The ground state's angular momentum in a quantum ring in a non-uniform field

The Hamiltonian H = (−i∇ − A)² + 4r² acts on the continuum ring 1/3 < r < 1, with ∂ψ/∂r = 0 at r = 1/3 and ψ = 0 at r = 1. The field is B = 6 − 4r², in the hole too, so A_φ = 3r − r³. Which angular factor e^(imφ) has the lowest level E, and what is E?

Bounds are rounded outwards (lower ones down, upper ones up). Gaps come from the printed numbers.

The enclosed flux is Φ = 3r² − r⁴ quanta, and sector m has the potential (m − Φ)²/r² + 4r². Since 26/81 ≤ Φ ≤ 2, any m < 0 or m > 2 has a higher potential everywhere than the nearer of those two, and can't be lowest. Put r = 1/3 + (2/3)x and call the radial function f(x). For f > 0 obeying the boundary conditions, a sector's lowest level lies within the range of Hf/f (Barta). When its numerator and denominator are expanded in x^j(1 − x)^(n − j), with n the larger degree, Hf/f is a weighted mean of the ratios of their coefficients. Numerical solutions suggest separating the sectors at 11.2.

m = 1: Hf = [−(6561 + 26244x + 26244x²)f″ − (13122 + 26244x)f′ + (13396 − 33632x + 34144x² + 122752x³ + 30400x⁴ − 34304x⁵ − 6656x⁶ + 4096x⁷ + 1024x⁸)f]/(2916 + 11664x + 11664x²), with f′(0) = 0.
  f = (1 − x)(5 + 5x − 2x² − 7x³ + 7x⁴ − 2x⁵), f′ = −14x − 15x² + 56x³ − 45x⁴ + 12x⁵,
  Hf/f = (79417 + 369314x + 716155x² − 283675x³ − 628280x⁴ + 561660x⁵ − 409296x⁶ + 316992x⁷ + 123168x⁸ − 128704x⁹ − 4352x¹⁰ + 17408x¹¹ − 512x¹² − 1024x¹³)/(7290 + 36450x + 55404x² + 7290x³ − 42282x⁴ − 2916x⁵ + 29160x⁶ − 11664x⁷).
The ratios are 79417/7290 ≈ 10.89, 1401735/131220 ≈ 10.68, 11342449/1061424 ≈ 10.69, 54682016/5107374 ≈ 10.71, 173955730/16309188 ≈ 10.67, 385327449/36511236 ≈ 10.55, 612532314/59019840 ≈ 10.38, 709220448/69876108 ≈ 10.15, 599803461/60735906 ≈ 9.88, 367422561/38383308 ≈ 9.57, 159491349/17192736 ≈ 9.28, 46924272/5183190 ≈ 9.05, 8503056/944784 ≈ 9.00, 728271/78732 ≈ 9.25, all below 11.2.

m = 0: Hf = [−(6561 + 13122x)f″ − 13122f′ + (4000 + 23168x + 42240x² + 17536x³ − 15040x⁴ − 4224x⁵ + 1792x⁶ + 512x⁷)f]/(2916 + 5832x).
  f = (1 − x)(8 + 8x − 10x² + 3x³), f′ = −36x + 39x² − 12x³,
  Hf/f = (134098 + 443283x − 73296x² + 129264x³ − 166464x⁴ − 101376x⁵ + 91776x⁶ + 7776x⁷ − 13248x⁸ + 128x⁹ + 768x¹⁰)/(11664 + 34992x + 8748x² − 24786x³ + 8748x⁴).
The ratios are 134098/11664 ≈ 11.50, 1784263/151632 ≈ 11.77, 9950661/848556 ≈ 11.73, 31592844/2704590 ≈ 11.68, 64082448/5468958 ≈ 11.72, 87156162/7370190 ≈ 11.83, 80495694/6734502 ≈ 11.95, 49779036/4136346 ≈ 12.03, 19704870/1640250 ≈ 12.01, 4507407/380538 ≈ 11.84, 452709/39366 ≈ 11.50, all above 11.2.

m = 2: Hf = [−(6561 + 26244x + 26244x²)f″ − (13122 + 26244x)f′ + (75280 − 98432x − 20288x² + 143488x³ + 40768x⁴ − 34304x⁵ − 6656x⁶ + 4096x⁷ + 1024x⁸)f]/(2916 + 11664x + 11664x²).
  f = (1 − x)(2 + 2x − x³), f′ = −4x − 3x² + 4x³,
  Hf/f = (88402 + 88385x + 156842x² + 295512x³ + 233472x⁴ + 16608x⁵ − 112704x⁶ − 22944x⁷ + 22272x⁸ + 4352x⁹ − 2048x¹⁰ − 512x¹¹)/(2916 + 14580x + 23328x² + 10206x³ − 5832x⁴ − 5832x⁵).
The ratios are 88402/2916 ≈ 30.32, 1060807/46656 ≈ 22.74, 5902802/329508 ≈ 17.91, 20270745/1357398 ≈ 14.93, 48022740/3627504 ≈ 13.24, 82502550/6607656 ≈ 12.49, 104315364/8374752 ≈ 12.46, 96015618/7386228 ≈ 13.00, 62223066/4441068 ≈ 14.01, 26718579/1732104 ≈ 15.43, 6784074/393660 ≈ 17.23, 767637/39366 ≈ 19.50, all above 11.2.

So the ground state has m = 1. Polynomials fitted to flatten Hf/f about the numerical energies, checked exactly, for it and for m = 0, which lies about 1.39 higher:
degree | E ≥ | E ≤ | m = 0 level ≥ | ≤ | E's gap/splitting | seconds
3 | 9.6 | 14.5 | 9.0 | 17.5 | 3.5 | 0.009
4 | 9.5 | 13.6 | 11.49 | 11.95 | 2.9 | 0.01
6 | 10.27 | 10.48 | 11.68 | 11.82 | 0.15 | 0.02
8 | 10.353 | 10.383 | 11.750 | 11.767 | 0.022 | 0.03
11 | 10.3665 | 10.3677 | 11.75833 | 11.75873 | 8.6e-4 | 0.04
15 | 10.367090 | 10.367101 | 11.7585326 | 11.7585354 | 7.9e-6 | 0.07

The candidate sectors' lowest levels are about 11.759 (m = 0), 10.367 (m = 1) and 16.214 (m = 2).

The lowest sector as B is scaled:
factor | m | lower | upper
0.3 | 0 | 9.7840 | 9.7841
0.55 | 0 | 10.2470 | 10.2471
0.85 | 1 | 10.5552 | 10.5554
1 | 1 | 10.3670 | 10.3672
1.1 | 1 | 10.2948 | 10.2950
So E is lower at factor 1 than at 0.85, although the field is stronger.